A ground-state bootstrap for a spin-½ chain with XIX, ZXZ, XZ and ZX terms

Each site n ∈ ℤ has a spin ½, with Pauli matrices Xₙ, Yₙ, Zₙ, and

H = Σₙ [−XₙXₙ₊₂ + ZₙXₙ₊₁Zₙ₊₂ − 0.5 (XₙZₙ₊₁ + ZₙXₙ₊₁)].

Without a trial state, bound ⟨XₙZₙ₊₂⟩ and the energy per site, e, in every translation-invariant ground state.

Bounds are rounded outwards (lower ones down, upper ones up). Widths and percentages come from the printed bounds.

A ground state is stationary and no local operator A can lower its energy, so ⟨[H, A]⟩ = 0 and ⟨A†[H, A]⟩ ≥ 0. Here

[H, Xₙ] = 2i(−0.5Xₙ₋₁Yₙ − 0.5YₙXₙ₊₁ + Zₙ₋₂Xₙ₋₁Yₙ + YₙXₙ₊₁Zₙ₊₂),
[H, Yₙ] = 2i(0.5Xₙ₋₁Xₙ − 0.5Zₙ₋₁Zₙ + 0.5XₙXₙ₊₁ − 0.5ZₙZₙ₊₁ − Xₙ₋₂Zₙ − ZₙXₙ₊₂ − Zₙ₋₂Xₙ₋₁Xₙ + Zₙ₋₁ZₙZₙ₊₁ − XₙXₙ₊₁Zₙ₊₂),
[H, Zₙ] = 2i(0.5Zₙ₋₁Yₙ + 0.5YₙZₙ₊₁ + Xₙ₋₂Yₙ + YₙXₙ₊₂ − Zₙ₋₁YₙZₙ₊₁).

A semidefinite program over locally translation-invariant density matrices on four spins gives only ⟨XₙZₙ₊₂⟩ ≥ −1. Each line adds one equation, or the real part of one inequality, rescaled and with its strings translated to the origin. It was picked for its gain and brevity, from up to 12 violated ones tried at that step. Its value at the previous optimum and the program's new bound follow.
- A = Y₁X₂: ⟨X₁ − 2X₁Z₃ + X₁X₂X₃ − Y₁Y₂X₃ − 2Z₁X₂X₃ − Z₁Z₂X₃ − 2X₁Z₃X₄ + 2Y₁Y₂X₃Z₄ − 2Z₁X₂X₃X₄⟩ = 0 (was 2.00), and now ⟨XₙZₙ₊₂⟩ ≥ −0.932.
- A = Y₁: ⟨X₁X₂ − Z₁Z₂ − X₁Z₃ − Z₁X₃ − X₁X₂Z₃ − Z₁X₂X₃ + Z₁Z₂Z₃⟩ = 0 (was 0.71), and now ⟨XₙZₙ₊₂⟩ ≥ −0.872.
- A = 2X₁ + iY₁X₂: ⟨8Z₁ + 5X₁Z₂ + 7Z₁X₂ − 22Z₁X₂Z₃ + 8Z₁X₂X₄⟩ ≥ 4 (was −0.73), and now ⟨XₙZₙ₊₂⟩ ≥ −0.842.
- A = Z₁Y₂: ⟨Z₁ − 2Z₁Z₂ + 2X₁Z₂Z₃ − 2Y₁Y₂X₃ − Z₁X₂X₃ − Z₁Y₂Y₃ + Z₁Z₂Z₃ + 2Z₁Z₂X₄ − 2X₁Y₃Y₄ + 2Z₁X₂X₃Z₄⟩ = 0 (was −1.29), and now ⟨XₙZₙ₊₂⟩ ≥ −0.811.

Starting afresh from ⟨XₙZₙ₊₂⟩ ≤ 1:
- A = Y₁X₂: ⟨X₁ − 2X₁Z₃ + X₁X₂X₃ − Y₁Y₂X₃ − 2Z₁X₂X₃ − Z₁Z₂X₃ − 2X₁Z₃X₄ + 2Y₁Y₂X₃Z₄ − 2Z₁X₂X₃X₄⟩ = 0 (was −2.00), and now ⟨XₙZₙ₊₂⟩ ≤ 0.923.
- A = Y₁: ⟨X₁X₂ − Z₁Z₂ − X₁Z₃ − Z₁X₃ − X₁X₂Z₃ − Z₁X₂X₃ + Z₁Z₂Z₃⟩ = 0 (was −0.68), and now ⟨XₙZₙ₊₂⟩ ≤ 0.886.
- A = 2X₂ + iX₁Y₂: ⟨8Z₁ + 7X₁Z₂ + 5Z₁X₂ − 22Z₁X₂Z₃ + 8X₁X₃Z₄⟩ ≥ 4 (was −0.39), and now ⟨XₙZₙ₊₂⟩ ≤ 0.838.
- A = X₁Y₂: ⟨X₁ − 2Z₁X₃ + X₁X₂X₃ − 2X₁X₂Z₃ − X₁Y₂Y₃ − X₁Z₂Z₃ − 2X₁Z₂X₄ − 2X₁X₂X₃Z₄ + 2Z₁X₂Y₃Y₄⟩ = 0 (was 0.89), and now ⟨XₙZₙ₊₂⟩ ≤ 0.815.

Starting afresh from e ≤ 2.001:
- A = Z₁Y₂: ⟨X₁Z₂ + 3Z₁X₂ + 8X₁X₃ − 4Z₁X₂Z₃⟩ ≥ 0 (was −12.00), and now e ≤ 0.670.
- A = Y₂ − 2iX₁X₂: ⟨4Z₁ + 5X₁Z₂ − 2Y₁Y₂ + 5Z₁X₂ + 4Y₁Y₂Z₃ − 19Z₁X₂Z₃ + 4X₁X₃Z₄⟩ ≥ 2 (was −26.77), and now e ≤ 0.169.
- A = 3X₁Z₂ + Y₁Y₂: ⟨16X₁Z₂ + Z₁X₂ + 25X₁X₃ + 3Z₁Z₃ + 6Z₁X₄ − 11Z₁X₂Z₃ − 6Z₁X₂X₄⟩ ≥ 0 (was −15.04), and now e ≤ 0.142.

The state may be averaged over complex conjugation and over the Pauli strings that commute with H, which settles many equations. With the remaining ones that fit the window (for single strings A within it), and the inequalities of all A on k adjacent spins, the bounds are as follows. Widths are those of e, relative to the estimate |e| ≈ 1.74995 from the trial state below.

spins | k | equations | ⟨XₙZₙ₊₂⟩ | e | width / |e| | time
3 | 1 | 1 | −1 to 1 | −2.169 to 0.045 | 127% | 0.06 s
4 | 2 | 5 | −0.697 to 0.721 | −2.162 to 0.016 | 124% | 0.1 s
5 | 3 | 22 | −0.286 to 0.340 | −1.8015 to −0.700 | 63% | 2 s
6 | 3 | 92 | −0.237 to 0.292 | −1.799 to −0.729 | 61% | 28 s

A matrix-product state of bond dimension 32 has ⟨XₙZₙ₊₂⟩ = 0.1486 and proves e ≤ −1.74995. On five spins:

conditions | ⟨XₙZₙ₊₂⟩
equations only | −0.659 to 0.650
equations, k = 1 | −0.626 to 0.641
equations, k = 2 | −0.544 to 0.562
equations, k = 3 | −0.286 to 0.340
e ≤ −1.74995 only | −0.140 to 0.274
equations, k = 3, e ≤ −1.74995 | −0.020 to 0.189

The interval from commutators, of width 0.626, is 1.5 times wider than the one from the trial energy, of width 0.414. On five spins positivity alone gives e ≥ −1.8027, and commutators raise that to −1.8015, closing about 2% of its gap to −1.74995. Without a trial state, the best bounds are −0.237 ≤ ⟨XₙZₙ₊₂⟩ ≤ 0.292 and −1.799 ≤ e ≤ −0.729. They come from the first table's row for six spins. The programs' certificates are not printed.